Density-matrix bounds for HBSiH⁻ as it twists about B–Si, (6e, 6o)

The model geometry is planar Cs, with these bond lengths in Å: B–Si 1.66; B–H1 1.14; Si–H2 1.25. Angles: H1–B–Si 147°, H2–Si–B 158°. Dihedral: H1–B–Si–H2 0°. From there the two halves turn rigidly about B–Si, until the dihedral H1–B–Si–H2 is θ = 0°, 30°, 60°, 90°, 120°, 150° and 180°. At each point H is the Coulomb Hamiltonian of 6 electrons in the 6 natural orbitals of a singlet CASSCF/cc-pVDZ solution, with 8 inner orbitals kept full. This finite model is defined by its integrals in double precision, and its lower bounds say nothing about the continuum.

Orbitals at 0° (main atomic weights):
1: σ(B–Si); B 2p 31%, Si 3p 31%, Si 3s 18%
2: π(B–Si); Si 3p 60%, B 2p 39%
3: in-plane π(B–Si); Si 3p 53%, B 2p 35%
4: in-plane π*(B–Si); B 2p 47%, Si 3p 31%
5: π*(B–Si); B 2p 58%, Si 3p 39%
6: σ*(B–Si); Si 3s 37%, B 2p 20%, B 2s 18%

E(θ) is H's lowest singlet eigenvalue, in millihartree (mEh) from −314.579 hartree. The correlation energy will mean its depth below the restricted Hartree–Fock solution of H that is reached from Φ, the closed-shell determinant of these orbitals with most weight in that state. How do the lower bounds hold up along this path, and do MP2 or coupled cluster fall below them?

Energy bounds are rounded outwards (lower ones down, upper ones up), and MP2, CCSD and CCSD(T) energies towards E. The bounds' gaps, and the percentages that follow, come from the printed numbers.

⟨H⟩ is linear in the one- and two-electron density matrices (the moments), so its minimum under conditions that every state obeys is a lower bound, here certified in interval arithmetic. The minimizing moments are called the optimum. With annihilators a, occupations n = a†a and their total N, ⟨B†B⟩ ≥ 0 for any linear combination B of monomials aa (D), a†a† (Q) or a†a (G). For aaa (T1) or a†aa (T2), the three-electron terms cancel in ⟨B†B + BB†⟩ ≥ 0. The moments are spin-invariant, and obey the sum rules ⟨X(N − 6)⟩ = ⟨XS_z⟩ = 0 for X = 1 or a†a.

Full CI gives the trial state Ψ, which is numerically exact, so the gaps below are the lower bounds' own slack.
θ | natural occupations | weight of Φ | correlation energy | E ≤
0° | 1.97 1.92 1.88 0.12 0.08 0.03 | 0.89 | 80.7 | −81.220
30° | 1.97 1.92 1.88 0.12 0.08 0.03 | 0.89 | 80.1 | −82.304
60° | 1.97 1.92 1.89 0.11 0.08 0.03 | 0.90 | 78.8 | −85.248
90° | 1.97 1.91 1.91 0.09 0.09 0.03 | 0.90 | 77.7 | −89.203
120° | 1.97 1.92 1.91 0.09 0.08 0.03 | 0.90 | 77.1 | −93.069
150° | 1.97 1.92 1.90 0.10 0.08 0.03 | 0.90 | 76.8 | −95.840
180° | 1.97 1.93 1.90 0.10 0.07 0.03 | 0.90 | 76.8 | −96.842

Lower bounds, with each gap as a share of the correlation energy:
θ | DQ | DQG | DQG+T1 | DQG+T1+T2
0° | −422 (422%) | −87.02 (7.2%) | −83.79 (3.2%) | −81.954 (0.91%)
30° | −422 (424%) | −88.11 (7.2%) | −84.87 (3.2%) | −83.039 (0.92%)
60° | −422 (427%) | −91.03 (7.3%) | −87.82 (3.3%) | −85.981 (0.93%)
90° | −423 (430%) | −94.97 (7.4%) | −91.79 (3.3%) | −89.931 (0.94%)
120° | −425 (431%) | −98.89 (7.5%) | −95.67 (3.4%) | −93.785 (0.93%)
150° | −427 (431%) | −101.75 (7.7%) | −98.45 (3.4%) | −96.544 (0.92%)
180° | −428 (431%) | −102.79 (7.7%) | −99.46 (3.4%) | −97.541 (0.91%)
mean seconds | 0.06 | 0.1 | 0.2 | 1.1

Next is the DQG optimum, uncertified. An eigenvalue is the least value of a condition's mean square over B with coefficients of norm 1 (– if above −10⁻⁵).
θ | DQG gap | largest difference from Ψ's occupations | T1 eigenvalue | T2 eigenvalue | gap closed by T1
0° | 5.80 | 0.021 | −0.0087 | −0.012 | 56%
30° | 5.806 | 0.020 | −0.0088 | −0.012 | 56%
60° | 5.782 | 0.017 | −0.0091 | −0.013 | 56%
90° | 5.767 | 0.014 | −0.0091 | −0.013 | 55%
120° | 5.821 | 0.014 | −0.0095 | −0.013 | 55%
150° | 5.91 | 0.015 | −0.010 | −0.014 | 56%
180° | 5.948 | 0.015 | −0.010 | −0.014 | 56%

At 0°, Ψ has the leading weights |222000⟩ 0.892, |220200⟩ 0.040, |211110⟩ 0.023 (digits are occupations of that point's natural orbitals, in order). The DQG optimum violates T1, for example on orbitals 2 [π(B–Si)], 3 [in-plane π(B–Si)], 4 [in-plane π*(B–Si)] and 5 [π*(B–Si)]. Take B₁ = a₄↓a₄↑a₂↑ and B₂ = a₅↑a₄↑a₃↓ (braces are anticommutators).
rounded mean of | Ψ | DQG
{B₁†, B₁} = n₂↑n₄↑n₄↓ + (1−n₂↑)(1−n₄↑)(1−n₄↓) = 1 − n₂↑ − n₄↑ − n₄↓ + n₂↑n₄↑ + n₂↑n₄↓ + n₄↑n₄↓ | 0.0638 | 0.0757
{B₂†, B₂} = n₃↓n₄↑n₅↑ + (1−n₃↓)(1−n₄↑)(1−n₅↑) | 0.0056 | −0.0002
{B₁†, B₂} = [n₄↑ + (1−n₄↑)]a†₂↑a†₄↓a₅↑a₃↓ = a†₂↑a†₄↓a₅↑a₃↓ | 0.0134 | 0.0159
The last column's −0.0002 for B₂ is already impossible, and the cross term makes it worse. For B = B₁ − 3B₂, ⟨B†B + BB†⟩ = 0.0757 − 9×0.0002 − 6×0.0159 = −0.0215, against 0.0338 in Ψ. Alone, this 2×2 block gives E ≥ −86.87, closing 2.6% of the gap.

That optimum also violates T2, for example on orbitals 2 [π(B–Si)], 3 [in-plane π(B–Si)], 4 [in-plane π*(B–Si)] and 5 [π*(B–Si)]. Take B₁ = a†₅↓a₄↓a₄↑ and B₂ = a†₂↓a₄↓a₃↑.
rounded mean of | Ψ | DQG
{B₁†, B₁} = n₄↑n₄↓(1−n₅↓) + (1−n₄↑)(1−n₄↓)n₅↓ = n₅↓ + n₄↑n₄↓ − n₄↑n₅↓ − n₄↓n₅↓ | 0.0643 | 0.0759
{B₂†, B₂} = (1−n₂↓)n₃↑n₄↓ + n₂↓(1−n₃↑)(1−n₄↓) | 0.0070 | 0.0009
{B₁†, B₂} = [n₄↓ + (1−n₄↓)]a†₂↓a†₄↑a₅↓a₃↑ = a†₂↓a†₄↑a₅↓a₃↑ | 0.0134 | 0.0159
In the last column the cross term's size exceeds the Cauchy–Schwarz limit √(0.0759×0.0009) = 0.0083. For B = B₁ − 4B₂, ⟨B†B + BB†⟩ = 0.0759 + 16×0.0009 − 8×0.0159 = −0.0369, against 0.0691 in Ψ. Alone, this 2×2 block gives E ≥ −86.96, closing 1.0% of the gap.

At 180°, where the DQG gap is largest in mEh, Ψ has the leading weights |222000⟩ 0.903, |220200⟩ 0.030, |211110⟩ 0.022. The DQG optimum violates T1, for example on orbitals 2 [π(B–Si)], 5 [π*(B–Si)] and 6 [σ*(B–Si, Si–H2)]. Take B₁ = a₆↓a₆↑a₅↑ and B₂ = a₅↑a₂↓a₂↑.
rounded mean of | Ψ | DQG
{B₁†, B₁} = n₅↑n₆↑n₆↓ + (1−n₅↑)(1−n₆↑)(1−n₆↓) = 1 − n₅↑ − n₆↑ − n₆↓ + n₅↑n₆↑ + n₅↑n₆↓ + n₆↑n₆↓ | 0.9449 | 0.9488
{B₂†, B₂} = n₂↑n₂↓n₅↑ + (1−n₂↑)(1−n₂↓)(1−n₅↑) | 0.0028 | 0.0020
{B₁†, B₂} = [n₅↑ + (1−n₅↑)]a†₆↑a†₆↓a₂↓a₂↑ = a†₆↑a†₆↓a₂↓a₂↑ | −0.0367 | −0.0684
In the last column the cross term's size exceeds the Cauchy–Schwarz limit √(0.9488×0.0020) = 0.0436. For B = B₁ + 10B₂, ⟨B†B + BB†⟩ = 0.9488 + 100×0.0020 − 20×0.0684 = −0.2192, against 0.4909 in Ψ. Alone, this 2×2 block gives E ≥ −102.72, closing 1.2% of the gap.

That optimum also violates T2, for example on orbitals 2 [π(B–Si)], 3 [in-plane π(B–Si)] and 4 [in-plane π*(B–Si)]. Take B₁ = a†₂↑a₄↑a₃↑ and B₂ = a†₂↓a₄↓a₃↑.
rounded mean of | Ψ | DQG
{B₁†, B₁} = (1−n₂↑)n₃↑n₄↑ + n₂↑(1−n₃↑)(1−n₄↑) = n₂↑ − n₂↑n₃↑ − n₂↑n₄↑ + n₃↑n₄↑ | 0.0069 | 0.0050
{B₂†, B₂} = (1−n₂↓)n₃↑n₄↓ + n₂↓(1−n₃↑)(1−n₄↓) | 0.0079 | 0.0012
{B₁†, B₂} = −[n₃↑ + (1−n₃↑)]a†₂↓a†₄↑a₄↓a₂↑ = −a†₂↓a†₄↑a₄↓a₂↑ | −0.0036 | −0.0056
In the last column the cross term's size exceeds the Cauchy–Schwarz limit √(0.0050×0.0012) = 0.0024. For B = B₁ + B₂, ⟨B†B + BB†⟩ = 0.0050 + 0.0012 − 2×0.0056 = −0.0050, against 0.0076 in Ψ. Alone, this 2×2 block gives E ≥ −102.72, closing 1.2% of the gap.

MP2, CCSD (iterated from the CISD amplitudes) and CCSD(T) are floating-point values for the same H, on the restricted Hartree–Fock solution that Φ relaxes to.
θ | HOMO–LUMO gap (hartree) | MP2 | CCSD | CCSD(T)
0° | 0.38 | −66.5 | −79.87 | −80.27
30° | 0.38 | −67.7 | −80.95 | −81.37
60° | 0.40 | −70.9 | −83.89 | −84.33
90° | 0.42 | −75.3 | −87.83 | −88.31
120° | 0.42 | −79.5 | −91.69 | −92.18
150° | 0.42 | −82.6 | −94.45 | −94.95
180° | 0.41 | −83.7 | −95.44 | −95.95
All the values shown lie above the upper bounds, and so above E.

One point's lower bound and another's upper bound enclose E(0°) − E(180°), which the trial energies put at 15.622.
conditions | at least | at most | width over that
DQG | −87.02 − (−96.842) = 9.822 | −81.220 − (−102.79) = 21.57 | 75%
DQG+T1 | −83.79 − (−96.842) = 13.052 | −81.220 − (−99.46) = 18.24 | 33%
DQG+T1+T2 | −81.954 − (−96.842) = 14.888 | −81.220 − (−97.541) = 16.321 | 9.2%
DQG+T1+T2 proves that 180° is the lowest of these points in this orbital space, whereas DQG+T1 cannot rule out 150°.